Levels of the one-dimensional well (1 + |x| + x²)e^(−|x|), from integrals of the potential

On the whole line, H = −d²/dx² − g v(x), with v = (1 + |x| + x²)e^(−|x|). Write its levels as −κ², with κ₁ > κ₂ > …. Bound κ₁ for g = 0.02, 0.06, 0.14, 0.25, 0.5 and 1.5, using only integrals of v and its derivatives. Relative errors are in brackets.

Bounds are rounded outwards (lower ones down, upper ones up). Percentages come from the printed numbers.

The Faddeev–Zakharov trace identities say that Σκ = I₁ + m₀, Σκ³ = I₃ − 3m₂, Σκ⁵ = I₅ + 5m₄ and Σκ⁷ = I₇ − 7m₆. The I are the Korteweg–de Vries integrals below, and mₙ = −∫₀^∞ kⁿ ln|t(k)| dk/π, where t is the transmission amplitude. Since |t| ≤ 1, the mₙ are moments of a positive measure, and dropping them gives bounds that alternate in direction.

Here, for x > 0, v′ = (x − x²)e^(−x) and v″ = (1 − 3x + x²)e^(−x). Over the whole line, and enclosed in interval arithmetic,
∫v = 8
∫v² = 6.5
∫v³ = 1480/243 ≈ 6.090535
∫v⁴ = 6149/1024 ≈ 6.004883
∫v′² = 1/2 = 0.5
∫vv′² = 80/243 ≈ 0.3292181
∫v″² = 1/2 = 0.5

I₁ = (1/4)∫gv ≈ 2.00000g
I₃ = (3/16)∫g²v² ≈ 1.21875g²
I₅ = (5/32)∫(g³v³ − g²v′²/2) ≈ 0.951646g³ − 0.0390625g²
I₇ = (35/256)∫(g⁴v⁴ − 2g³vv′² + g²v″²/5) ≈ 0.820980g⁴ − 0.0900206g³ + 0.0136719g²

For g ≤ 0.14 there is exactly one level: I₁ > 0 requires one, a wall at x = 0 removes at most one, and a validated node count finds none on either side of it. So κ₁ lies above I₁ and I₅^(1/5) (if I₅ > 0), and below I₃^(1/3) and I₇^(1/7). Cauchy–Schwarz does better: m₂² ≤ m₀m₄ raises the lower bound, and m₄² ≤ m₂m₆ lowers the upper one. Errors are measured from the middle of the node count's interval.
- g = 0.02: the four integrals are about 0.0400000, 0.000487500, −8.01183×10⁻⁶ and 4.87995×10⁻⁶. So κ₁ is above 0.0400 (39%), and below 0.0788 (19%) and 0.175 (165%). Cauchy–Schwarz leaves 0.0491 (26%) to 0.0776 (18%), and node counting gives 0.06600 < κ₁ < 0.06601.
- g = 0.06: the four integrals are about 0.120000, 0.00438750, 0.0000649305 and 0.0000404143. So κ₁ is above 0.120 (24%) and 0.145 (8.4%), and below 0.1638 (3.4%) and 0.236 (49%). Cauchy–Schwarz leaves 0.1514 (4.4%) to 0.1631 (3.0%), and node counting gives 0.15836 < κ₁ < 0.15837.
- g = 0.14: the four integrals are about 0.280000, 0.0238875, 0.00184569 and 0.000336340. So κ₁ is above 0.2800 (2.6%) and 0.2839 (1.2%), and below 0.28800 (0.23%) and 0.320 (11%). Cauchy–Schwarz leaves 0.2853 (0.71%) to 0.28770 (0.12%), and node counting gives 0.287346 < κ₁ < 0.287347.

With any number of levels, κ₁³ ≤ I₃, κ₁⁷ ≤ I₇ and κ₁² ≥ I₅/I₃. If κ₁³ has to exceed I₃/2, then κ₁⁵ + (I₃ − κ₁³)^(5/3) ≥ I₅ is stronger.
- g = 0.25: the four integrals are about 0.500000, 0.0761719, 0.0124281 and 0.00265488. So κ₁ is below 0.4240 (1.5%) and 0.429 (2.7%), and above 0.403 (3.5%) and 0.4148 (0.67%). As I₁ exceeds the best upper bound, there are at least two levels. Node counting gives 0.41760 < κ₁ < 0.41761, and numerically κ ≈ 0.4176 and 0.1290, whose cubes make up 98% of I₃.
- g = 0.5: the four integrals are about 1.00000, 0.304688, 0.109190 and 0.0434767. So κ₁ is below 0.673 (6.0%) and 0.6390 (0.66%), and above 0.598 (5.8%) and 0.63400 (0.13%). As I₁ exceeds the best upper bound, there are at least two levels. Node counting gives 0.634819 < κ₁ < 0.634820, and numerically κ ≈ 0.6348, 0.3650 and 0.0008052, whose cubes make up 99.9% of I₃.
- g = 1.5: the four integrals are about 3.00000, 2.74219, 3.12391 and 3.88315. So κ₁ is below 1.40 (19%) and 1.214 (2.9%), and above 1.06 (10%). As I₁ exceeds twice the best upper bound, there are at least three levels. Node counting gives 1.1793 < κ₁ < 1.1794, and numerically κ ≈ 1.1793, 0.94511, 0.61350 and 0.29636, whose cubes make up 99.97% of I₃.